Enclosing the natural occupation numbers of fumaric acid

Fumaric acid, C₄H₄O₄, has the SMILES OC(=O)/C=C/C(=O)O, whose order numbers its heavy atoms. It is held planar, with these (y, z) in Å and their images under (y, z) → (−y, −z): O1 (−0.95, 2.80), C2 (0.07, 1.91), O3 (1.24, 2.25), C4 (−0.43, 0.51), H on O1 (−0.55, 3.69). The other hydrogens lie on the outer bisectors, with C–H = 1.09 Å. Ĥ is the Coulomb Hamiltonian of 10 π electrons (50 more are frozen) in 8 orbitals: π₁² π₂² π₃² π₄² π₅² of Hartree–Fock (RHF) in cc-pVDZ, and the 3 virtual π combinations closest to the STO-3G space. Its rounded integrals define a finite-basis problem, not the continuum one. Energies are in mEh, with totals counted from E(RHF) = −453.312 Eh. The Fock levels are π₁ −644 (23% each on O1 and O8), π₂ −636 (26% each on O1 and O8), π₃ −500 (24% each on O1 and O8), π₄ −492 (26% each on O3 and O7), π₅ −414 (39% each on C4 and C5), π₆ 122 (23% each on C4 and C5), π₇ 268 (32% each on C2 and C6) and π₈ 372 (27% each on C4 and C5). Percentages are uncertified weights of orbitals on atoms and, below, of vectors in excitations i → a of the RHF determinant (only the largest are listed).

ψ is the lowest of 600 ¹Ag states (in C₂h), and n₁ ≥ … ≥ n₈ are the eigenvalues of its spin-summed one-electron density matrix. Given sharp floors L under its energy and β under the next level, bound them from the energies E and occupations of trial states φ: the normalized Møller–Plesset wavefunctions through a given order. Bounds are rounded outwards. Widths are taken from the printed bounds; other table entries, intermediate steps and diagnostics use unrounded values.

As an exception, sums of occupations come from their rounded bounds. The margin (±) from Weyl's inequality is rounded up.

The second ¹Ag level (51% π₄ → π₆), rounded down, is β = 300. A verified Cholesky factorization of Ĥ − β plus a rank-one term proves that only ψ lies below it (this step needs the whole matrix, and is not timed below). A converged Temple bound gives L ≈ −71.1103. By Eckart, the angle between φ and ψ has sin²θ ≤ (E − L)/(β − L). Half of any orbital's occupation is a probability, sin²α, and no measurement separates two states by more than their angle, so α moves by at most θ. By min–max this holds for each n_k.

Order 2 lies 3.3308 above L, so θ ≤ arcsin √(3.3308/371.110) ≈ 0.09489. Its n₆ = 0.0546 has α = 0.1661, so ψ's lies between 2 sin²(0.1661 − θ) and 2 sin²(0.1661 + θ), in [0.010, 0.134]. Its n₅ = 1.9538 has α = 1.4182, so ψ's lies between 2 sin²(1.4182 − θ) and 2 sin²(1.4182 + θ), in [1.879, 1.994]. Weyl's inequality with the trace distance gives only n₆ = 0.0546 ± 0.190, which does not even prove it positive. The last column divides by the uncertified true n₆ = 0.0847.
φ | dimension | ms to find φ | E − L | θ ≤ | true θ (uncertified) | n₅ of φ | of ψ | n₆ of φ | of ψ | width/n₆
RHF | 1 | <0.1 | 71.1 | 0.454 | 0.29 | 2 | [1.616, 2] | 0 | [0, 0.384] | 4.5
order 1 | 72 | 0.4 | 13.7 | 0.194 | 0.14 | 1.9776 | [1.826, 2] | 0.0275 | [0, 0.188] | 2.2
order 2 | 461 | 0.7 | 3.33 | 0.0949 | 0.072 | 1.9538 | [1.879, 1.994] | 0.0546 | [0.010, 0.134] | 1.5
order 3 | 600 | 1 | 0.870 | 0.0485 | 0.036 | 1.9395 | [1.901, 1.969] | 0.0705 | [0.039, 0.111] | 0.85
order 4 | 600 | 1 | 0.237 | 0.0253 | 0.018 | 1.9321 | [1.912, 1.950] | 0.0784 | [0.059, 0.100] | 0.48
order 6 | 600 | 2 | 0.0178 | 0.00694 | 0.0048 | 1.9271 | [1.921, 1.933] | 0.0837 | [0.078, 0.090] | 0.14
order 8 | 600 | 2 | 0.00125 | 0.00184 | 0.0013 | 1.9262 | [1.9248, 1.9277] | 0.0846 | [0.0831, 0.0861] | 0.035

With order 8's θ ≤ 0.00184:
occupation | φ's natural orbital | in φ | α | in ψ
n₁ | 65% π₁ | 1.9980 | 1.5389 | [1.99772, 1.99820]
n₂ | 71% π₂ | 1.9979 | 1.5382 | [1.99763, 1.99812]
n₃ | 63% π₃ | 1.9571 | 1.4239 | [1.9560, 1.9582]
n₄ | 71% π₄ | 1.9561 | 1.4221 | [1.9550, 1.9572]
n₅ | 98% π₅ | 1.9262 | 1.3776 | [1.9248, 1.9277]
n₆ | 95% π₆ | 0.0846 | 0.2071 | [0.0831, 0.0861]
n₇ | 100% π₇ | 0.0421 | 0.1456 | [0.0410, 0.0432]
n₈ | 95% π₈ | 0.0379 | 0.1382 | [0.0369, 0.0390]

The weak occupations, from n₆ on, add up to [0.1610, 0.1683], while 10 less the others gives [0.1605, 0.1689]. Between 0.02 and 1.98, a common rule for choosing active orbitals, lie n₃ to n₈, and provably no others. Lowering L by 0.1 would widen n₆ to [0.071, 0.099], by 1 to [0.047, 0.132] and by 10 to [0.003, 0.262].

Varying C4–C5 (moving its two sides rigidly), with new orbitals, order 8 gives:
C4–C5 | E − L | β − L | θ ≤ | n₅ of φ | of ψ | n₆ of φ | of ψ
1.20 Å | 0.000821 | 404 | 0.00143 | 1.9477 (π₅) | [1.9468, 1.9487] | 0.0649 (π₆) | [0.0638, 0.0659]
1.33 Å | 0.00125 | 371 | 0.00184 | 1.9262 (π₅) | [1.9248, 1.9277] | 0.0846 (π₆) | [0.0831, 0.0861]
1.50 Å | 0.00208 | 328 | 0.00253 | 1.8864 (π₅) | [1.8841, 1.8888] | 0.1232 (π₆) | [0.1207, 0.1256]
1.60 Å | 0.00279 | 305 | 0.00303 | 1.8553 (π₅) | [1.8521, 1.8585] | 0.1540 (π₆) | [0.1507, 0.1573]

So n₆ rises at each step from 1.20 Å to 1.60 Å.